Relaxation rate of a facilitated spin chain with additive rates

In equilibrium the sites of an infinite chain independently hold 0 or 1, with probabilities 1/5 and 4/5. Site i is redrawn at a rate equal to the number of the sets {i + 1, i + 2}, {i + 1, i + 3} and {i − 1, i + 2, i + 3} that hold only 1's. Bound the generator's gap Δ.

All bounds are rounded outwards (lower ones down, upper ones up). The percentage width comes from the printed bounds, as does the percentage after “at least”, which is rounded down.

Minus the generator is H = Σhᵢ, where hᵢ = g(1 − average over site i), and the rate g depends on the context, which is written with a dot for that site. A site with 111 on its right is always mobile, so that string can spread to free any site, and only constants are invariant.

On 2 free sites (in parentheses) between fixed ones, the slowest blocks of H are
0(00,01,10,11)101 (and 1 more with this spectrum): [[4,−4,0,0], [−1,5,0,−4], [0,0,4,−4], [0,−1,−1,2]]/5, characteristic polynomial x(x − 1)(5x² − 10x + 4), eigenvalues 0, (5 − √5)/5, 1, (5 + √5)/5
0(00,01,10,11)110: [[4,−4,0,0], [−1,9,0,−8], [0,0,4,−4], [0,−2,−1,3]]/5, characteristic polynomial x(x − 1)(5x² − 15x + 8), eigenvalues 0, (15 − √65)/10, 1, (15 + √65)/10
0(00,01,10,11)111: [[8,−8,0,0], [−2,10,0,−8], [0,0,12,−12], [0,−2,−3,5]]/5, characteristic polynomial x(25x³ − 175x² + 378x − 240), eigenvalues 0, 1.13, 2.57, 3.30
0(01,11)010 (and 3 more with this spectrum): [[4,−4], [−1,1]]/5, eigenvalues 0, 1
0(01,10,11)011 (and 1 more with this spectrum): [[4,0,−4], [0,4,−4], [−1,−1,2]]/5, eigenvalues 0, 4/5, 6/5
1(00,01,10,11)110: [[8,−4,−4,0], [−1,13,0,−12], [−1,0,5,−4], [0,−3,−1,4]]/5, characteristic polynomial x(x − 1)(5x² − 25x + 28), eigenvalues 0, 1, (25 − √65)/10, (25 + √65)/10

On 3 free sites, the slowest blocks of H are
0(000,001,010,011,100,101,110,111)101: [[4,−4,0,0,0,0,0,0], [−1,5,0,−4,0,0,0,0], [0,0,8,−4,0,0,−4,0], [0,−1,−1,10,0,0,0,−8], [0,0,0,0,4,−4,0,0], [0,0,0,0,−1,5,0,−4], [0,0,−1,0,0,0,5,−4], [0,0,0,−2,0,−1,−1,4]]/5, characteristic polynomial x(x − 1)(5x² − 10x + 4)(125x⁴ − 750x³ + 1525x² − 1220x + 304), eigenvalues 0, 0.452, (5 − √5)/5, 1, 1.21, …
0(001,011,101,111)010 (and 1 more with this spectrum): [[4,−4,0,0], [−1,5,0,−4], [0,0,4,−4], [0,−1,−1,2]]/5, characteristic polynomial x(x − 1)(5x² − 10x + 4), eigenvalues 0, (5 − √5)/5, 1, (5 + √5)/5
0(001,010,011,101,110,111)011 (and 1 more with this spectrum): [[4,0,−4,0,0,0], [0,4,−4,0,0,0], [−1,−1,6,0,0,−4], [0,0,0,4,0,−4], [0,0,0,0,4,−4], [0,0,−1,−1,−1,3]]/5, characteristic polynomial x(5x − 4)²(5x − 6)(5x² − 11x + 4), eigenvalues 0, (11 − √41)/10, 4/5 (×2), 6/5, (11 + √41)/10

A short certificate, checked exactly, is M = 0.1{h₁,h₂} + 0.31{h₂,h₃} + 0.59{h₃,h₄} + 0.43{h₁,h₃} + 0.57{h₂,h₄} + {h₁,h₄} + ΣᵢΣ_P aᵢ(P) g(P) Pᵢ ≥ 0, where h = Σg(P) P, with one projector P for each context:
context | g | a₁, a₂, a₃, a₄ | g − Σa
0·101 | 1 | 0.2, 0.03, 0.12, 0.46 | 0.19
0·110 | 1 | 0.08, 0.19, 0.25, 0.29 | 0.19
0·111 | 2 | 0.32, 0.29, 0.65, 0.55 | 0.19
1·011 | 1 | 0.85, 0.02, −0.5, 0.44 | 0.19
1·101 | 1 | 0.4, 0.1, 0.2, 0.11 | 0.19
1·110 | 1 | 0.08, 0.22, 0.45, 0.06 | 0.19
1·111 | 3 | 0.6, 0.6, 1, 0.61 | 0.19
The anticommutators have total weight 1 at each distance up to 3, as in H², and farther terms commute and have products ≥ 0. So the translates of M add up to at most H² − 0.19H, and Δ ≥ 0.19.

Upper bounds. A test function Σₓe^(ikx)uₓ gives Δ ≤ f/S, its Dirichlet form over its variance, per site. Below, [w] is 1 where the string w occurs and 0 elsewhere. For u = [000000] at k = 0, f sums probability × rate × |change|² over one direction of each move that contributes: 00000(1→0)101 64/1953125 × 1/5 × 1; 00000(1→0)110 64/1953125 × 1/5 × 1; 00000(1→0)111 256/1953125 × 2/5 × 1. S is the Fourier sum of the covariances at all distances, and both come from unrounded values. The best few distinct bounds from each length of string, with k the best multiple of π/2 or π/3 for each u:
u | mean | covariance at distance 0, 1, … | k | S | f | Δ ≤
[0] | 1/5 | 4/25 | 0 | 4/25 | 896/3125 | 224/125
[00] | 1/25 | 24/625, 4/625 | 0 | 32/625 | 896/15625 | 28/25
[10] | 4/25 | 84/625, −16/625 | π | 116/625 | 0.295 | 1.59
[000] | 1/125 | 124/15625, 24/15625, 4/15625 | 0 | 36/3125 | 128/15625 | 32/45
[100] | 4/125 | 484/15625, −16/15625, −16/15625 | π/2 | 516/15625 | 768/15625 | 64/43
[0000] | 1/625 | 0.00160, 0.000317, 24/390625, 4/390625 | 0 | 928/390625 | 128/78125 | 20/29
[00000] | 1/3125 | 0.000320, 0.0000639, 0.0000127, 2.46×10⁻⁶, … | 0 | 0.000479 | 0.000328 | 0.685
[000000] | 1/15625 | 0.0000640, 0.0000128, 2.56×10⁻⁶, 5.08×10⁻⁷, … | 0 | 23424/244140625 | 128/1953125 | 125/183
Optimizing u on 2, 3, 7, 9 sites (2, 4, 64, 256 parameters, 0.5 s) gives Δ ≤ 1.10, 0.660, 0.454, 0.425 at k = 0.

Lower bounds. Let εₘ be the least nonzero level of m consecutive terms with the worst fixed boundary. Terms more than 3 apart commute, so their products are ≥ 0, and ‖h‖ ≤ 3. Squaring the block and adding its translates, as Knabe did, then gives Δ ≥ (mεₘ − 3² × 3)/(m − 3), which no length below makes positive. More flexibly, a semidefinite program makes Σᵢⱼhᵢhⱼ/(m − |i − j|) − γΣhᵢ/m + Y⊗1 − 1⊗Y ≥ 0 on the block, where Y acts on the excited states of m − 1 terms, within each class of strings that they connect. Over all translates Y cancels and only distant products are missing, so H² ≥ γH and Δ ≥ γ.
m | largest matrix | εₘ ≥ | that boundary | unknowns in Y | γ | seconds
4 | 16 | 0.3721 | 0…011 | 228 | 0.303 | 0.2
5 | 32 | 0.3575 | 0…011 | 1010 | 0.347 | 1
6 | 64 | 0.3490 | 0…011 | 4252 | 0.357 | 20
7 | 128 | 0.3444 | 0…011 | – | not run | 0.1
8 | 256 | 0.3419 | 0…011 | – | not run | 0.4

What mattered at m = 5. Each version of that inequality is limited by a worst block state (uncertified), whose products at distance 0, 1, … add up to about the best γ, in units of its energy. With Y = 0 it has 2, 24, 16, 13, 45% of its energy on successive terms, whereas Y forces equal shares.
version | % of its energy in the leading contexts | products by distance | γ
Y = 0 | 1·011: 67, 0·110: 14, 0·101: 14, 1·110: 2, the rest: 3 | 1.052, 0.215, −0.592, −0.685, 0.002 | none
no products beyond distance 3 | 0·111: 69, 0·110: 13, 0·101: 11, 1·011: 4, the rest: 3 | 1.734, −1.068, −0.172, −0.179 | 0.314
full | 0·111: 70, 0·110: 14, 0·101: 11, 1·011: 3, the rest: 2 | 1.732, −1.109, −0.132, −0.154, 0.011 | 0.347

So 0.357 ≤ Δ ≤ 0.425, a width of 16% of the upper bound. The level ε₈ ≤ 0.3420, with 1, 2, 4, 7, 13, 51, 11, 11% of its energy on successive terms, lies at least 4.2% below Δ: the ends put it inside the bulk gap.